A one-dimensional cluster A₃BC with contact forces

The real line holds three bosons A of mass 1, one particle B of mass 1 and one particle C of mass 1. H = Σpᵢ²/2mᵢ + Σgᵢⱼδ(xᵢ − xⱼ) over ten pairs (ħ = 1), where g(AA) = −1, g(AB) = −1, g(AC) = −4 and g(BC) = −1. Is A₃BC stable, and where is the bottom E of its spectrum?

Decimal bounds, including those on the margin of stability, are rounded outwards (lower ones down, upper ones up). Percentages come from the printed bounds.

A pair of reduced mass μ has the cusp exp(−κ|x|), with κ = −μg: κ(AA) = 1 × 1/2 = 1/2, κ(AB) = 1 × 1/2 = 1/2, κ(AC) = 4 × 1/2 = 2 and κ(BC) = 1 × 1/2 = 1/2. So A₂ is bound at −½ × 1/2 × 1 = −1/4, AB is bound at −½ × 1/2 × 1 = −1/4, AC is bound at −½ × 2 × 4 = −4 and BC is bound at −½ × 1/2 × 1 = −1/4.

Hall–Post: the internal kinetic energy is the sum of the pairs' relative ones with weights (mᵢ + mⱼ)/5, and each weight divides that pair's energy. That gives E ≥ −3 × (1/4)/(2/5) − 3 × (1/4)/(2/5) − 3 × 4/(2/5) − (1/4)/(2/5) = −275/8 = −34.3750.

Barta: E is at least the least Hψ/ψ of any positive ψ. The product ψ of the ten cusps cancels every δ, and decays in each gap at the rate a = Σκ of the pairs spanning it. With vᵢ = −∂ᵢ ln ψ/mᵢ, the ten orderings up to reflection have
ordering | a | v | Hψ/ψ = −Σ½mv² | probability
AAABC | 7/2, 6, 15/2, 13/2 | −7/2, −5/2, −3/2, 1, 13/2 | −32 | 7/206
AAACB | 7/2, 6, 15/2, 2 | −7/2, −5/2, −3/2, 11/2, 2 | −55/2 | 91/824
AABAC | 7/2, 6, 6, 13/2 | −7/2, −5/2, 0, −1/2, 13/2 | −61/2 | 35/824
AABCA | 7/2, 6, 6, 7/2 | −7/2, −5/2, 0, 5/2, 7/2 | −37/2 | 65/824
AACAB | 7/2, 6, 9/2, 2 | −7/2, −5/2, 3/2, 5/2, 2 | −31/2 | 455/2472
AACBA | 7/2, 6, 9/2, 7/2 | −7/2, −5/2, 3/2, 1, 7/2 | −17 | 65/618
ABAAC | 7/2, 9/2, 6, 13/2 | −7/2, −1, −3/2, −1/2, 13/2 | −29 | 35/618
ABACA | 7/2, 9/2, 6, 7/2 | −7/2, −1, −3/2, 5/2, 7/2 | −17 | 65/618
ACAAB | 7/2, 6, 9/2, 2 | −7/2, −5/2, 3/2, 5/2, 2 | −31/2 | 455/2472
BAAAC | 2, 9/2, 6, 13/2 | −2, −5/2, −3/2, −1/2, 13/2 | −55/2 | 245/2472
The least value, in AAABC, proves E ≥ −32. The probabilities go as 1/Πa, and averaging gives E ≤ −4229/206 ≤ −20.5291.

The v need not be a gradient. Squaring ∂ᵢ + mᵢvᵢ proves E ≥ −max Σ½mv² whenever the separation speeds of two neighbours, before and after their exchange, add up to at least −2g: 2 for AA, 2 for AB, 8 for AC and 2 for BC. The optimum rounds to this, with v reversed and negated in mirror images.
ordering | v | Σ½mv²
AAABC | −3.05, −2.05, −1.05, 0.98, 5.18 | 21.20015
AAACB | −3.25, −2.25, −1.25, 4.47, 2.27 | 21.16065
AABAC | −3.08, −2.08, −0.08, −0.11, 5.35 | 21.2269
AABCA | −3.54, −2.54, −0.25, 1.9, 4.44 | 21.18465
AACAB | −3.93, −2.93, 1, 3.28, 2.59 | 21.24815
AACBA | −3.85, −2.85, 1.43, 1.28, 3.97 | 21.1946
ABAAC | −3.15, −1.11, −1.11, −0.11, 5.48 | 21.2146
ABACA | −3.64, −1.33, −1.62, 2.1, 4.51 | 21.1965
ACAAB | −4.54, −2.34, 1.73, 2.73, 2.42 | 21.1947
BAAAC | −2.13, −2.17, −1.17, −0.17, 5.63 | 21.17025
In AACAB, for instance, AA has 2 × 1 = 2, AC has 3.93 + 4.07 = 8 with ACAAB, CA has 2.28 + 5.72 = 8 with AAACB and AB has −0.69 + 2.69 = 2 with AACBA. Hence E ≥ −21.24815.

For an upper bound, let the rate in a gap depend freely on the two groups that it separates: a = 3.8 for A–A₂BC, 2.3 for B–A₃C, 5.9 for C–A₃B, 6.2 for A₂–ABC, 4.9 for AB–A₂C, 6.1 for AC–A₂B and 7.1 for BC–A₃.
ordering | probability, rounded to sum to 1 | v | Σ½mv² | contacts Σga
AAABC | 0.0445 | −3.8, −2.4, −0.9, 1.2, 5.9 | 28.63 | −3.8 − 6.2 − 7.1 − 5.9 = −23
AAACB | 0.1141 | −3.8, −2.4, −0.9, 4.8, 2.3 | 24.67 | −3.8 − 6.2 − 28.4 − 2.3 = −40.7
AABAC | 0.0518 | −3.8, −2.4, 0.1, 0.2, 5.9 | 27.53 | −3.8 − 6.2 − 6.1 − 23.6 = −39.7
AABCA | 0.0804 | −3.8, −2.4, 0.1, 2.3, 3.8 | 19.97 | −3.8 − 6.2 − 6.1 − 15.2 = −31.3
AACAB | 0.1654 | −3.8, −2.4, 1.3, 2.6, 2.3 | 16.97 | −3.8 − 24.8 − 19.6 − 2.3 = −50.5
AACBA | 0.1001 | −3.8, −2.4, 1.3, 1.1, 3.8 | 18.77 | −3.8 − 24.8 − 4.9 − 3.8 = −37.3
ABAAC | 0.0655 | −3.8, −1.1, −1.2, 0.2, 5.9 | 25.97 | −3.8 − 4.9 − 6.1 − 23.6 = −38.4
ABACA | 0.1018 | −3.8, −1.1, −1.2, 2.3, 3.8 | 18.41 | −3.8 − 4.9 − 24.4 − 15.2 = −48.3
ACAAB | 0.1681 | −3.8, −2.3, 1.2, 2.6, 2.3 | 16.61 | −15.2 − 24.4 − 4.9 − 2.3 = −46.8
BAAAC | 0.1083 | −2.3, −2.6, −1.2, 0.2, 5.9 | 24.17 | −2.3 − 4.9 − 6.1 − 23.6 = −36.9
The unrounded entries give E ≤ −20.8303, and sums of 3, 8 and 24 such functions, with identical particles told apart and then symmetrized, give −20.9187, −20.9456 and −20.9621 (3.0 s).

Against E ≤ −20.9621, relative gaps are 64% for Hall–Post, 53% for Barta and 1.1% for the unrounded v, whose bound is −21.1987 (20 ms). Uncertified, the optimum's multipliers (and the trial state) give probability 0.145 (0.159) to AACAB, 0.145 (0.158) to ACAAB and 0.126 (0.119) to AAACB, the trial state's three likeliest orderings, while ⟨δ⟩ is 1.76 (1.82) for AA, 1.42 (1.44) for AB, 2.61 (2.56) for AC and 1.57 (1.54) for BC.

The same bound on the fragments gives thresholds of at least −17.6667 for B + A₃C, at least −11.9734 for A + A₂BC, at least −10.0886 for AB + A₂C, at least −5.2795 for A₂ + ABC, −5 for AC + A₂B, −5/2 for C + A₃B and −5/4 for BC + A₃. So A₃BC is stable, by at least 3.2954, or about 16% of |E|.